Raising a lower bound with T1 and T2 operators, a few at a time: 5 electrons in 5 orbitals of O=CH···CH₃···CH₂CH=CH₂ with C1 1.75 Å from C5 and 2.21 Å from C8

The reacting complex O=CH···CH₃···CH₂CH=CH₂, with C1 1.75 Å from C5 and 2.21 Å from C8, in a straight line. Bond lengths in Å: C5–O 1.19. We keep 5 electrons in 5 atom-centred combinations of ROHF/6-31G orbitals of the doublet, and freeze the other 42. They are 1 = sp(C1→C5), 2 = sp(C5→C1), 3 = p(C5), 4 = p(O), 5 = sp(C8).

Let a_p and b_p remove an up and a down electron from orbital p, and E_pq = a_p†a_q + b_p†b_q. Then H = Σ h_pq E_pq + ½ Σ (pq|rs) (E_pq E_rs − δ_qr E_ps) is defined by these rounded integrals, with h_pq = h_qp and (pq|rs) = (qp|rs) = (rs|pq). Any others are set to zero. That can drop small repulsion integrals, apart from their mean field, which we add to h. With that and the rounding, this H is only a model of the active space. Energies are in millihartree.
h11 = −1597, h22 = −1939, h33 = −1787, h44 = −1742, h55 = −1022, h12 = −305, h15 = 111, h25 = 6, h34 = −152
(11|11) = 708, (11|22) = 423, (11|33) = 328, (11|44) = 230, (11|55) = 254, (22|22) = 763, (22|33) = 601, (22|44) = 352, (22|55) = 160, (33|33) = 634, (33|44) = 370, (33|55) = 145, (44|44) = 821, (44|55) = 119, (55|55) = 563
(12|12) = 12, (13|13) = 2, (15|15) = 3, (23|23) = 66, (24|24) = 2, (34|34) = 5
(11|12) = 2, (11|15) = 18, (11|25) = −4, (11|34) = −6, (22|12) = 15, (22|15) = 7, (22|25) = −7, (22|34) = −13, (33|15) = 4, (33|25) = −5, (33|34) = −8, (44|12) = −11, (44|15) = −2, (44|34) = −17, (55|12) = −7, (55|15) = 3, (55|25) = −9
(13|23) = 3, (23|24) = −5

E₀ is the lowest energy of this finite-basis H for N↑ = 3 up and N↓ = 2 down electrons. Write u_p = a_p†a_p and d_p = b_p†b_p for the occupations. ⟨H⟩ is linear in the moments, the expectation values of normal-ordered products, which make up the reduced density matrices (RDMs). As H is real, we can take the state to be real, so that a product and its adjoint have the same moment. Minimizing ⟨H⟩ over all values of the moments that meet a chosen set of necessary conditions is a semidefinite program, and gives a lower bound (the variational 2-RDM method, or bootstrap).

The N-representability conditions that we impose are:
- Sum rules: ⟨(N↑ − 3)X⟩ = ⟨(N↓ − 2)X⟩ = 0, where X is 1, a_p†a_q or b_p†b_q.
- The square O†O has ⟨O†O⟩ ≥ 0 for every real combination O of the operators in a chosen basis, so that their moment matrix ⟨A†B⟩ is positive semidefinite. It has a block for each way of changing N↑ and N↓: a†a (with b†b and 1), a†b, b†a, aa, ba, bb, a†a†, a†b†, b†b†, a, b, a† and b†. Complete blocks give the P (pair), Q (hole pair) and G (particle–hole) conditions.

For a cubic operator O, the three-body terms cancel in the anticommutator {O†, O} = O†O + OO†, which we take as its square. So ⟨{O†, O}⟩ ≥ 0 is one more condition on the same moments (Erdahl). Cubic operators in the basis get blocks of their own, with entries ⟨{A†, B}⟩. The blocks are a†aa (with b†ba), b†bb (with a†ba), a†bb and b†aa, which if complete give the T2 condition, and aaa, baa, bba and bbb, which give T1. As in the T2′ condition, blocks a†aa and b†bb can also take linear operators L′ and L″, through ⟨(O + L′)†(O + L′) + (O + L″)(O + L″)†⟩ ≥ 0. We still write this as ⟨{O†, O}⟩, counting L′ and L″ among O's terms and marking them, as in a1′ and a1″.

This H is small enough to diagonalize, so we do that first. To make a trial state, we take the main kets of the exact lowest state, and optimize and round their amplitudes. This trial state, which we don't normalize, gives an upper bound. In its kets, pq creates the singlet pair a_p†b_q† + a_q†b_p†, pp creates a_p†b_p†, and a lone p creates a_p†.
ψ = 200|12 34 5⟩ + 186|12 44 5⟩ + 181|22 44 5⟩ + 169|22 34 5⟩ + 151|11 34 5⟩ + 133|11 44 5⟩ + 81|12 33 5⟩ + 69|11 33 5⟩ + 66|22 33 5⟩ + 52|11 34 2⟩ + 49|11 44 2⟩ + 45|34 55 2⟩ − 43|22 44 1⟩ − 39|22 34 1⟩ + 36|44 55 2⟩ + 31|34 55 1⟩ − 24|15 34 2⟩ + 24|44 55 1⟩ + 21|11 33 2⟩ − 20|15 44 2⟩ + 20|33 55 2⟩ − 15|22 33 1⟩ + 15|33 55 1⟩ + 14|14 23 5⟩ − 12|33 44 5⟩ − 10|15 33 2⟩ + 5|11 23 4⟩ + 5|23 55 4⟩ + 4|33 44 1⟩ − 3|15 23 4⟩
Its energy is U ≈ −5904.803, and its correlation energy, counted from the determinant of its most occupied natural orbitals, is 56. The orbitals hold 0.95, 1.06, 0.76, 1.24 and 0.99 electrons. By the gap we mean U minus the lower bound, and by a gain or loss a rise or fall of the lower bound. We also use E₀ to judge our progress and decide when to stop.

We start with every linear and quadratic operator in the basis. The bound is then −5907.425.

At each step we look for single operators or small groups that would rule out the current minimizer, and shortlist them, mainly by cheap estimates that use ψ. We try each candidate by solving again, and keep the one that raises the bound most per operator. Those that we show or work through are picked afterwards: the winner, and a sample that favours large gains and violations. Choices are made before rounding, and ties or very near ties are broken arbitrarily. Gains, losses and computed bounds follow from the rounded gaps, so a very small gain or loss shows as zero. Moments, matrix entries, weights and other diagnostics are each rounded from unrounded values, so they can disagree in the last digits, or show as zero when small. Numbers are computed in floating point unless they are called proved. Proved bounds are rounded outwards, and the windows between them come from the printed numbers, as do percentages. By the minimizer we mean the optimal moments, taken near their analytic centre if they aren't unique.

The dual solution is a certificate: it writes ⟨H⟩ as the bound plus nonnegative terms, such as weighted squares. A term's slack is its value in ψ, so the slacks add up to the gap and show where the bound, or ψ, falls short. In a tight certificate, an operator's square can therefore have a large weight only if the operator nearly annihilates ψ. A certificate's split into squares isn't unique, so squares that we quote in different places can come from different splits.

Step 1. The gap is 2.622. We try 12 candidates, and show 4.
Terms with most slack, taking at most one from each block: the square of b3†b2 + 0.96 a3†a2 − 0.73 b1†b4 − 0.63 a2†a3 + … with weight 31 has 0.9.
(a) The minimizer has ⟨u4d4⟩ = 0.2989 (0.3015 in ψ) and ⟨a1†b1†b3a4⟩ = 0.014 (0.004 in ψ; coefficient 0 in ⟨H⟩). For A = b4b3a4 and B = b4b1a1,
⟨{A†, A}⟩ = 1 − ⟨u4⟩ − ⟨d3⟩ − ⟨d4⟩ + ⟨u4d3⟩ + ⟨u4d4⟩ + ⟨d3d4⟩ = −0.0001
⟨{A†, B}⟩ = ⟨a1†b1†b3a4⟩ = 0.0136, ⟨{B†, B}⟩ = 1 − ⟨u1⟩ − ⟨d1⟩ − ⟨d4⟩ + ⟨u1d1⟩ + ⟨u1d4⟩ + ⟨d1d4⟩ = 0.17
So O = A − 0.1B has ⟨{O†, O}⟩ = −0.0011, against 0.0014 in ψ.
Adding b4b1a1 and b4b3a4 gains 0.224, and separately they gain 0.000 and 0.003.
(b) The minimizer has ⟨u4d4⟩ = 0.2989 (0.3015 in ψ) and ⟨a2†b2†b3a4⟩ = 0.015 (0.005 in ψ; coefficient −10 in ⟨H⟩, counting every term with this moment). For A = b4b3a4 and B = b4b2a2,
⟨{A†, A}⟩ = 1 − ⟨u4⟩ − ⟨d3⟩ − ⟨d4⟩ + ⟨u4d3⟩ + ⟨u4d4⟩ + ⟨d3d4⟩ = −0.0001
⟨{A†, B}⟩ = ⟨a2†b2†b3a4⟩ = 0.0152, ⟨{B†, B}⟩ = 1 − ⟨u2⟩ − ⟨d2⟩ − ⟨d4⟩ + ⟨u2d2⟩ + ⟨u2d4⟩ + ⟨d2d4⟩ = 0.21
So O = A − 0.1B has ⟨{O†, O}⟩ = −0.0010, against 0.0015 in ψ.
Adding b4b2a2 and b4b3a4 gains 0.268, and separately they gain 0.000 and 0.003.
(c) The minimizer has ⟨u3⟩ = 0.385 (0.382 in ψ) and ⟨a2†b2†b4a3⟩ = 0.015 (0.005 in ψ; coefficient −10 in ⟨H⟩). For A = b4b3a3 and B = b3b2a2,
⟨{A†, A}⟩ = 1 − ⟨u3⟩ − ⟨d3⟩ − ⟨d4⟩ + ⟨u3d3⟩ + ⟨u3d4⟩ + ⟨d3d4⟩ = 0
⟨{A†, B}⟩ = −⟨a2†b2†b4a3⟩ = −0.0152, ⟨{B†, B}⟩ = 1 − ⟨u2⟩ − ⟨d2⟩ − ⟨d3⟩ + ⟨u2d2⟩ + ⟨u2d3⟩ + ⟨d2d3⟩ = 0.17
So O = A + 0.1B has ⟨{O†, O}⟩ = −0.0013, against 0.0011 in ψ.
Adding b3b2a2 and b4b3a3 gains 0.129, though neither helps alone.
Gains from other candidates: b2a4a2 and b4a4a3 → 0.166.
We keep b4b2a2 and b4b3a4. The new certificate has b4b2a2 in the square of b4b3a4 − 0.05 b4b2a2, with weight 377.

Step 2. The gap is 2.354. We try 23 candidates, and show 6.
(a) The minimizer has ⟨u4d4⟩ = 0.2992 (0.3015 in ψ) and ⟨a2†b2†b3a4⟩ = 0.010 (0.005 in ψ; coefficient −10 in ⟨H⟩). For A = b4b3a4, B = b4b2a2 and C = b3b1a2,
⟨{A†, A}⟩ = 1 − ⟨u4⟩ − ⟨d3⟩ − ⟨d4⟩ + ⟨u4d3⟩ + ⟨u4d4⟩ + ⟨d3d4⟩ = 0.00049
⟨{A†, B}⟩ = ⟨a2†b2†b3a4⟩ = 0.0101, ⟨{B†, B}⟩ = 1 − ⟨u2⟩ − ⟨d2⟩ − ⟨d4⟩ + ⟨u2d2⟩ + ⟨u2d4⟩ + ⟨d2d4⟩ = 0.211
⟨{A†, C}⟩ = −⟨a2†b1†b4a4⟩ = 0.0064, ⟨{B†, C}⟩ = ⟨b1†b3†b4b2⟩ = 0.218, ⟨{C†, C}⟩ = 1 − ⟨u2⟩ − ⟨d1⟩ − ⟨d3⟩ + ⟨u2d1⟩ + ⟨u2d3⟩ + ⟨d1d3⟩ = 0.277
So O = A − 0.13B + 0.08C has ⟨{O†, O}⟩ = −0.00031, against 0.00033 in ψ.
Adding b3b1a2 gains 0.083.
(b) The minimizer has ⟨u3⟩ = 0.385 (0.382 in ψ). For A = b4b3a3, B = b4b3a4 and C = b4b2a2,
⟨{A†, A}⟩ = 1 − ⟨u3⟩ − ⟨d3⟩ − ⟨d4⟩ + ⟨u3d3⟩ + ⟨u3d4⟩ + ⟨d3d4⟩ = 0.0001
⟨{A†, B}⟩ = −⟨a3†a4⟩ + ⟨d3a3†a4⟩ + ⟨d4a3†a4⟩ = 0.00001, ⟨{B†, B}⟩ = 1 − ⟨u4⟩ − ⟨d3⟩ − ⟨d4⟩ + ⟨u4d3⟩ + ⟨u4d4⟩ + ⟨d3d4⟩ = 0.0005
⟨{A†, C}⟩ = ⟨a2†b2†b3a3⟩ = −0.0086, ⟨{B†, C}⟩ = ⟨a2†b2†b3a4⟩ = 0.0101, ⟨{C†, C}⟩ = 1 − ⟨u2⟩ − ⟨d2⟩ − ⟨d4⟩ + ⟨u2d2⟩ + ⟨u2d4⟩ + ⟨d2d4⟩ = 0.21
So O = A − 0.8B + 0.1C has ⟨{O†, O}⟩ = −0.00083, against 0.00085 in ψ.
Adding b4b3a3 gains 0.040.
Gains from other candidates: b1a4a2 and b4a4a3 → 0.086; b2a4a2 and b4a4a3 → 0.109; b4a4a3 → 0.035; b3b2a1 → 0.070.
We keep b3b1a2, which takes three electrons from sp(C1→C5), sp(C5→C1) and p(C5).

Step 3. The gap is 2.271. We try 39 candidates, and show 4.
Gains from some candidates: b3a3a1, b3a3a2, b4a3a2, b3a4a2 and b2a4a3 → 0.273; b3a3a1, b3a3a2, b3a4a2 and b2a4a3 → 0.157; b4b1a1, b3b2a1, b5b3a2, b2b1a3 and b5b2a3 → 0.242; b3b2a1, b5b3a2, b2b1a3 and b5b2a3 → 0.190.
A larger group can help where its members can't. So when progress is slow, we may also add many of a block's operators at once, and repeatedly drop those that the certificate needs least. Of the groups along the way that are small enough for one step (never over 14) and keep over 15% of the gain that the pruning starts with, we take the one that gains most per operator. Blocks that are hardly violated or lack fewer than four operators are left out. A dash means that the operators added gain too little to be worth pruning, or that pruning left no such group. In blocks a†aa and b†bb the pruning starts from only 64 of the missing operators.
block | lowest eigenvalue if complete | missing operators | gain from all | group left by pruning | its gain | per operator
a†aa | −0.0076 | 185 | 2.203 | u3a4, b3†b2a1, b3†b2a2, d3a4, b4†b1a1, b4†b1a2, d4a4, a4′, a4″ | 0.218 | 0.024
b†bb | −0.0078 | 185 | 2.202 | a1†b1a3, u2b3, a2†b2a3, a3†b1a2, a3†b2a2, u3b3, a4†b4a3, u4b3, u4b4, d4b3, b3′, b4′, b3″, b4″ | 0.375 | 0.027
a†bb | −0.0036 | 50 | 1.132 | a1†b5b2, a2†b2b1, a2†b4b3, a3†b3b1, a3†b4b2, a3†b5b3, a3†b5b4, a4†b3b1, a4†b4b2, a5†b5b1 | 0.467 | 0.047
b†aa | −0.0034 | 50 | 1.145 | b2†a2a1, b2†a5a2, b2†a4a3, b3†a3a1, b3†a4a1, b3†a4a2, b3†a5a3, b5†a5a1 | 0.500 | 0.063
baa | −0.0035 | 50 | 1.929 | b3a2a1, b4a2a1, b1a3a1, b2a3a1, b5a3a1, b2a4a1, b1a3a2, b2a3a2, b1a4a2, b2a4a2, b3a4a3, b4a4a3, b1a5a3, b5a5a3 | 1.018 | 0.073
bba | −0.0039 | 47 | 1.930 | b3b1a1, b4b1a1, b3b2a1, b5b3a2, b3b2a5, b5b4a5 | 0.330 | 0.055
We keep b3a2a1, b4a2a1, b1a3a1, b2a3a1, b5a3a1, b2a4a1, b1a3a2, b2a3a2, b1a4a2, b2a4a2, b3a4a3, b4a4a3, b1a5a3 and b5a5a3.

In tables, O combines the new operators, and perhaps some already in the basis, so that its square has a negative average at the minimizer.

Step 4. The gap is 1.253. We try 30 candidates, and show 7.
The minimizer has ⟨u4d3⟩ = 0.3158 (0.3171 in ψ). For A = b4b3a4, B = b4b2a2, C = b3b1a2 and D = b5b3a2,
⟨{A†, A}⟩ = 1 − ⟨u4⟩ − ⟨d3⟩ − ⟨d4⟩ + ⟨u4d3⟩ + ⟨u4d4⟩ + ⟨d3d4⟩ = 0.000314
⟨{A†, B}⟩ = ⟨a2†b2†b3a4⟩ = 0.00610, ⟨{B†, B}⟩ = 1 − ⟨u2⟩ − ⟨d2⟩ − ⟨d4⟩ + ⟨u2d2⟩ + ⟨u2d4⟩ + ⟨d2d4⟩ = 0.2131
⟨{A†, C}⟩ = −⟨a2†b1†b4a4⟩ = 0.00378, ⟨{B†, C}⟩ = ⟨b1†b3†b4b2⟩ = 0.2208, ⟨{C†, C}⟩ = 1 − ⟨u2⟩ − ⟨d1⟩ − ⟨d3⟩ + ⟨u2d1⟩ + ⟨u2d3⟩ + ⟨d1d3⟩ = 0.275
⟨{A†, D}⟩ = ⟨a2†b5†b4a4⟩ = −0.0009, ⟨{B†, D}⟩ = ⟨b2†b4†b5b3⟩ = 0.049, ⟨{C†, D}⟩ = ⟨b1†b5⟩ − ⟨u2b1†b5⟩ − ⟨d3b1†b5⟩ = 0.010, ⟨{D†, D}⟩ = 1 − ⟨u2⟩ − ⟨d3⟩ − ⟨d5⟩ + ⟨u2d3⟩ + ⟨u2d5⟩ + ⟨d3d5⟩ = 0.25
So O = A − 0.1B + 0.07C + 0.02D has ⟨{O†, O}⟩ = −0.000094, against 0.00014 in ψ.
Adding b5b3a2 gains 0.018.
Other candidates:
add | O | ⟨{O†, O}⟩ | in ψ | gain
b3a5a2 | b3a2a1 + 0.4 b4a2a1 − 0.36 b3a5a2 + 0.16 b2a3a1 − 0.1 b2a4a2 − 0.05 b1a5a3 | −0.00091 | 0.0017 | 0.080
b4a5a2 | b4a2a1 − 0.25 b4a5a2 − 0.24 b1a4a2 + 0.2 b1a3a1 + 0.1 b2a4a2 − 0.04 b1a5a3 | −0.00081 | 0.0011 | 0.054
b5a5a4 | b3a4a3 − 0.7 b4a4a3 − 0.3 b5a5a4 + 0.29 b1a4a2 − 0.24 b2a4a1 − 0.05 b5a5a3 | −0.00012 | 0.00017 | 0.013
b3b1a1, b4b2a1 | b4b3a4 + 0.13 b3b1a1 − 0.12 b4b2a2 − 0.1 b4b2a1 + 0.1 b3b1a2 | −0.00028 | 0.00025 | 0.063
b5b4a1 | b4b3a4 − 0.1 b4b2a2 + 0.07 b3b1a2 + 0.02 b5b4a1 | −0.000075 | 0.00015 | 0.012
b5b4a2 | b4b3a4 − 0.1 b4b2a2 + 0.07 b3b1a2 − 0.025 b5b4a2 | −0.00010 | 0.00017 | 0.015
We keep b3a5a2, which takes three electrons from sp(C5→C1), p(C5) and sp(C8). To see why b3a2a1 and b3a5a2 go together, note that b3a2a1|11 34 2⟩ = b3a5a2|12 34 5⟩ and b3a2a1|11 23 4⟩ = −b3a5a2|12 34 5⟩. In ψ, |11 34 2⟩, |11 23 4⟩ and |12 34 5⟩ have amplitudes 52, 5 and 200, so they cancel in b3a2a1 − 0.23 b3a5a2. Its square averages to 0.0017 in ψ, against 0.012 for b3a2a1 alone. The new certificate has b3a5a2 in the square of b4a4a3 + 0.95 b3a2a1 − 0.79 b5a5a3 − 0.28 b3a5a2 + …, with weight 64.

Step 5. The gap is 1.173. We try 30 candidates, and show 6.
Slack in each block or other part of the certificate, leaving out any that rounds to zero: a†a 0.53, a†b 0.11, b†a 0.03, ba 0.08, bb 0.03, a†a† 0.05, a†b† 0.09, baa 0.22, bba 0.03.
Terms with most slack: the square of u3 + 0.99 d3 + 0.62 a4†a3 − 0.99 + … with weight 196 has 0.19; the square of b2a3a1 + 0.92 b2a3a2 − 0.87 b1a3a1 − 0.72 b1a3a2 + … with weight 65 has 0.09; the square of a3†b4† − 0.79 a4†b3† − 0.79 a4†b4† + 0.55 a3†b3† + … with weight 54 has 0.07.
The minimizer has ⟨d4⟩ = 0.6281 (0.6255 in ψ) and ⟨u4d3⟩ = 0.3153 (0.3171 in ψ). For A = b4b3a4, B = b4b2a2, C = b3b1a2 and D = b5b3a2,
⟨{A†, A}⟩ = 1 − ⟨u4⟩ − ⟨d3⟩ − ⟨d4⟩ + ⟨u4d3⟩ + ⟨u4d4⟩ + ⟨d3d4⟩ = 0.000334
⟨{A†, B}⟩ = ⟨a2†b2†b3a4⟩ = 0.00630, ⟨{B†, B}⟩ = 1 − ⟨u2⟩ − ⟨d2⟩ − ⟨d4⟩ + ⟨u2d2⟩ + ⟨u2d4⟩ + ⟨d2d4⟩ = 0.2131
⟨{A†, C}⟩ = −⟨a2†b1†b4a4⟩ = 0.00396, ⟨{B†, C}⟩ = ⟨b1†b3†b4b2⟩ = 0.2214, ⟨{C†, C}⟩ = 1 − ⟨u2⟩ − ⟨d1⟩ − ⟨d3⟩ + ⟨u2d1⟩ + ⟨u2d3⟩ + ⟨d1d3⟩ = 0.275
⟨{A†, D}⟩ = ⟨a2†b5†b4a4⟩ = −0.0006, ⟨{B†, D}⟩ = ⟨b2†b4†b5b3⟩ = 0.049, ⟨{C†, D}⟩ = ⟨b1†b5⟩ − ⟨u2b1†b5⟩ − ⟨d3b1†b5⟩ = 0.009, ⟨{D†, D}⟩ = 1 − ⟨u2⟩ − ⟨d3⟩ − ⟨d5⟩ + ⟨u2d3⟩ + ⟨u2d5⟩ + ⟨d3d5⟩ = 0.25
So O = A − 0.11B + 0.08C + 0.02D has ⟨{O†, O}⟩ = −0.000087, against 0.00016 in ψ.
Adding b5b3a2 gains 0.018.
Other candidates:
add | O | ⟨{O†, O}⟩ | in ψ | gain
b1a4a1 | b2a4a2 − 0.94 b1a4a2 + 0.76 b2a4a1 − 0.74 b1a4a1 − 0.14 b1a3a2 | −0.0019 | 0.00082 | 0.056
b5a4a2, b4a5a2, b2a5a4 | b1a4a2 − 0.9 b2a4a1 + 0.22 b2a5a4 − 0.2 b2a4a2 − 0.2 b5a4a2 + 0.004 b4a5a2 | −0.00057 | 0.00046 | 0.247
b4a5a2 | b4a2a1 − 0.25 b4a5a2 − 0.2 b1a4a2 + 0.15 b1a3a1 + 0.1 b2a4a2 − 0.03 b1a5a3 | −0.00046 | 0.00087 | 0.051
b3b1a1, b4b1a2 | b4b3a4 − 0.1 b4b2a2 + 0.08 b3b1a2 + 0.07 b3b1a1 − 0.05 b4b1a2 | −0.00015 | 0.00014 | 0.039
b4b3a3 | b4b3a3 − 0.7 b4b3a4 + 0.05 b4b2a2 | −0.00081 | 0.00019 | 0.070
We keep b5a4a2, b4a5a2 and b2a5a4. Note that b4a2a1|11 34 2⟩ = b4a5a2|12 34 5⟩. These kets have amplitudes 52 and 200 in ψ, so they cancel in b4a2a1 − 0.26 b4a5a2. Its square averages to 0.0021 in ψ, against 0.022 for b4a2a1 alone.

Step 6. The gap is 0.926. We try 28 candidates, and show 3.
add | O | ⟨{O†, O}⟩ | in ψ | gain
b5b3a1, b3b2a2 | b4b3a4 − 0.17 b4b2a2 + 0.13 b3b1a2 + 0.04 b3b2a2 − 0.02 b5b3a1 | −0.00017 | 0.00024 | 0.029
b5b3a2 | b4b3a4 − 0.11 b4b2a2 + 0.08 b3b1a2 + 0.02 b5b3a2 | −0.000066 | 0.00016 | 0.013
b4b3a3 | b4b3a3 − 0.8 b4b3a4 + 0.05 b4b2a2 | −0.0010 | 0.00020 | 0.081
We keep b4b3a3, which takes three electrons from p(C5) and p(O).

Step 7. The gap is 0.845. We try 29 candidates, and show 6.
Slack by part: a†a 0.37, a†b 0.10, b†a 0.04, ba 0.04, a†a† 0.05, a†b† 0.05, baa 0.17, bba 0.03.
add | O | ⟨{O†, O}⟩ | in ψ | gain
b5a4a1 | (no short one found with round coefficients and a sizeable violation) | – | – | 0.037
b3a5a1 | b5a5a3 + 0.25 b5a3a1 + 0.247 b1a5a3 + 0.086 b3a5a2 − 0.085 b3a5a1 + 0.066 b2a3a2 | −0.000044 | 0.00020 | 0.007
b4a5a1 | b5a5a3 + 0.25 b5a3a1 + 0.22 b1a5a3 − 0.15 b4a5a1 + 0.13 b4a5a2 + 0.04 b2a4a1 | −0.000084 | 0.00053 | 0.023
b4b2a1 | b4b3a4 − 0.9 b4b3a3 − 0.05 b4b2a2 − 0.03 b4b2a1 | −0.00011 | 0.000069 | 0.013
b4b1a2 | b4b3a4 − 0.9 b4b3a3 − 0.04 b4b2a2 − 0.03 b4b1a2 | −0.00014 | 0.000029 | 0.015
b5b4a2 | b4b3a4 − 0.1 b4b2a2 + 0.07 b3b1a2 − 0.02 b5b4a2 | −0.000034 | 0.00015 | 0.016
We keep b5a4a1, which takes three electrons from sp(C1→C5), p(O) and sp(C8).

Step 8. The gap is 0.808. We try 26 candidates, and show 4.
Gains from some candidates: b1a4a1 → 0.024; b3b1a1 → 0.005; b4b1a2 → 0.019; b5b4a2 → 0.012.
We again add many operators at once and prune them. In blocks a†aa and b†bb the pruning starts from only 64 of the missing operators.
block | lowest eigenvalue if complete | missing operators | gain from all | group left by pruning | its gain | per operator
a†aa | −0.0090 | 185 | 0.740 | b1†b3a3, b1†b4a3, b1†b3a4, b1†b4a4, b2†b3a3, b2†b4a4, b4†b3a1, b4†b3a2, a2′ | 0.100 | 0.011
b†bb | −0.012 | 185 | 0.739 | u3b2, a3†b1a4, a3†b2a4, a4†b1a3, a4†b2a3, d3b1, b3†b4b2, b4†b3b1, d4b1, b4†b3b2, b2′ | 0.062 | 0.0056
a†bb | −0.0060 | 50 | 0.304 | a1†b2b1, a1†b5b2, a2†b2b1, a2†b5b1, a3†b3b1, a3†b4b1, a3†b3b2, a3†b4b2, a3†b5b3, a3†b5b4, a4†b3b1, a4†b3b2, a4†b5b3, a5†b5b1 | 0.201 | 0.014
b†aa | −0.0043 | 50 | 0.320 | b1†a2a1, b1†a5a1, b2†a2a1, b2†a5a1, b3†a3a1, b3†a4a1, b3†a3a2, b3†a4a2, b3†a5a3, b4†a3a1, b4†a3a2, b4†a5a3, b5†a2a1, b5†a5a2 | 0.173 | 0.012
baa | −0.0044 | 31 | 0.471 | b1a2a1, b2a2a1, b3a3a1, b4a3a1, b4a4a1, b1a5a1, b2a5a1, b3a3a2, b4a3a2, b3a4a2, b4a4a2, b5a5a2, b3a5a3, b3a5a4 | 0.266 | 0.019
bba | −0.0060 | 46 | 0.579 | b2b1a1, b5b2a1, b4b3a2, b3b1a3, b3b2a3, b4b2a3, b5b4a3, b3b2a4, b4b2a4, b5b4a4 | 0.193 | 0.019
We keep b1a4a1, which takes three electrons from sp(C1→C5) and p(O).

Step 9. The gap is 0.784. We try 25 candidates, and show 7.
add | O | ⟨{O†, O}⟩ | in ψ | gain
b4a5a1 | b5a5a3 + 0.24 b5a3a1 + 0.22 b1a5a3 − 0.11 b4a5a1 + 0.1 b4a5a2 + 0.06 b1a3a1 | −0.000076 | 0.00028 | 0.026
b1a5a4 | b3a4a3 + 0.38 b2a4a2 − 0.37 b1a4a1 + 0.1 b1a5a4 + 0.09 b5a4a1 − 0.03 b2a4a1 | −0.00015 | 0.000050 | 0.011
b5a5a4 | b3a4a3 − 0.5 b5a5a4 − 0.36 b1a4a1 + 0.36 b2a4a2 + 0.04 b5a4a2 − 0.02 b2a4a1 | −0.00025 | 0.00010 | 0.018
b3b1a1 | b4b3a3 − 0.5 b4b3a4 + 0.04 b3b1a1 + 0.04 b3b1a2 | −0.000069 | 0.000038 | 0.005
b4b2a1 | b4b3a4 − 0.9 b4b3a3 − 0.04 b4b2a2 − 0.03 b4b2a1 | −0.00015 | 0.000038 | 0.019
b4b1a2 | b4b3a3 − b4b3a4 + 0.04 b4b1a2 + 0.03 b3b1a2 | −0.00021 | 0.000045 | 0.022
b5b3a5 | b4b3a4 − 0.5 b4b3a3 − 0.11 b4b2a2 + 0.07 b3b1a2 − 0.04 b5b3a5 | −0.000041 | 0.00011 | 0.009
We keep b4a5a1, which takes three electrons from sp(C1→C5), p(O) and sp(C8). Note that b4a2a1|22 44 1⟩ = −b4a5a1|12 44 5⟩. These kets have amplitudes −43 and 186 in ψ, so they cancel in b4a2a1 − 0.23 b4a5a1. Its square averages to 0.0037 in ψ, against 0.022 for b4a2a1 alone.

Steps 10 to 19, showing only what we keep:
step | gap | add | O | ⟨{O†, O}⟩ | in ψ | gain
10 | 0.758 | b4b1a2 | b4b3a3 − 0.9 b4b3a4 + 0.04 b4b1a2 + 0.03 b3b1a2 | −0.00020 | 0.000044 | 0.022
11 | 0.736 | b2a5a3 | (no short one found with round coefficients and a sizeable violation) | – | – | 0.018
12 | 0.718 | b3b1a3, b4b2a3, b3b1a4, b3b2a4 | b4b2a3 − 0.6 b3b2a4 − 0.5 b3b1a3 − 0.2 b3b1a4 | −0.0041 | 0.0027 | 0.071
13 | 0.647 | b4b3a2 | b4b3a2 − 0.2 b3b1a3 + 0.2 b4b2a3 − 0.06 b3b1a4 | −0.00050 | 0.00027 | 0.030
14 | 0.617 | b3a5a1 | (no short one found with round coefficients and a sizeable violation) | – | – | 0.039
15 | 0.578 | b5b4a4 | b4b3a2 − 0.3 b3b1a3 + 0.28 b4b2a3 − 0.09 b3b1a4 − 0.08 b5b4a4 | −0.00019 | 0.000084 | 0.028
16 | 0.550 | b4b1a3, b3b2a3, b4b2a4 | b4b2a4 − 0.8 b3b2a3 − 0.3 b3b1a3 − 0.3 b4b1a3 − 0.26 b3b2a4 | −0.0014 | 0.00069 | 0.106
17 | 0.444 | b5b3a3 | b5b4a4 − 0.55 b4b2a4 + 0.5 b3b2a3 − 0.44 b5b3a3 + 0.23 b3b2a4 | −0.00053 | 0.00078 | 0.034
18 | 0.410 | b2b1a1, b2b1a2 | b2b1a2 + 0.7 b2b1a1 + 0.05 b3b1a3 | −0.00040 | 0.00017 | 0.024
19 | 0.386 | b1a5a4 | (no short one found with round coefficients and a sizeable violation) | – | – | 0.011

At steps 2 and 18 we also tried adding many operators at once and pruning them, but got no better small group. With 41 operators added, the bound is −5905.178 and the gap is 0.375. We stop here to keep the program small.

Gains from completing one block: a†aa → 0.308; b†bb → 0.306; a†bb → 0.055; b†aa → 0.096; aaa → 0.000; baa → 0.126; bba → 0.154; bbb → 0.000.
Completing every cubic block would leave a gap of 0.058.

The sum-of-squares certificate for the conditions that we chose, rounded to rational numbers and verified in exact arithmetic, proves E₀ ≥ −5905.179. These are some of its main squares:
weight | operator | slack
255 | b5a5a3 − 0.4 b1a4a2 + 0.31 b2a4a1 + 0.26 b4a2a1 + … | 0.033
204 | b1a3a1 − 0.94 b2a3a2 + 0.34 b2a4a2 − 0.27 b1a5a3 + … | 0.021
164 | b4b2a4 − 0.77 b3b2a3 − 0.28 b3b2a4 − 0.16 b5b4a4 + … | 0.008
99 | b4b3a2 + 0.69 b4b2a3 − 0.42 b3b1a3 − 0.34 b3b2a4 + … | 0.010
93 | b2a3a1 − 0.83 b1a3a2 + 0.6 b3a2a1 − 0.21 b4a2a1 + … | 0.011
5.8 | b2a5a3 + 0.97 b1a4a2 − 0.85 b2a4a1 − 0.85 b1a5a3 + … | 0.014
Note that b2a5a3|22 34 5⟩ = b1a5a3|12 34 5⟩. These kets have amplitudes 169 and 200 in ψ, so they cancel in b2a5a3 − 0.84 b1a5a3. Its square averages to 0.045 in ψ, against 0.18 for b2a5a3 alone.

With the trial state, we have proved −5905.179 ≤ E₀ ≤ −5904.803, a window of 0.376, or 0.67% of ψ's correlation energy. Our earlier diagonalization gave E₀ ≈ −5904.854, so the lower bound is off by 0.325 and the upper by 0.051.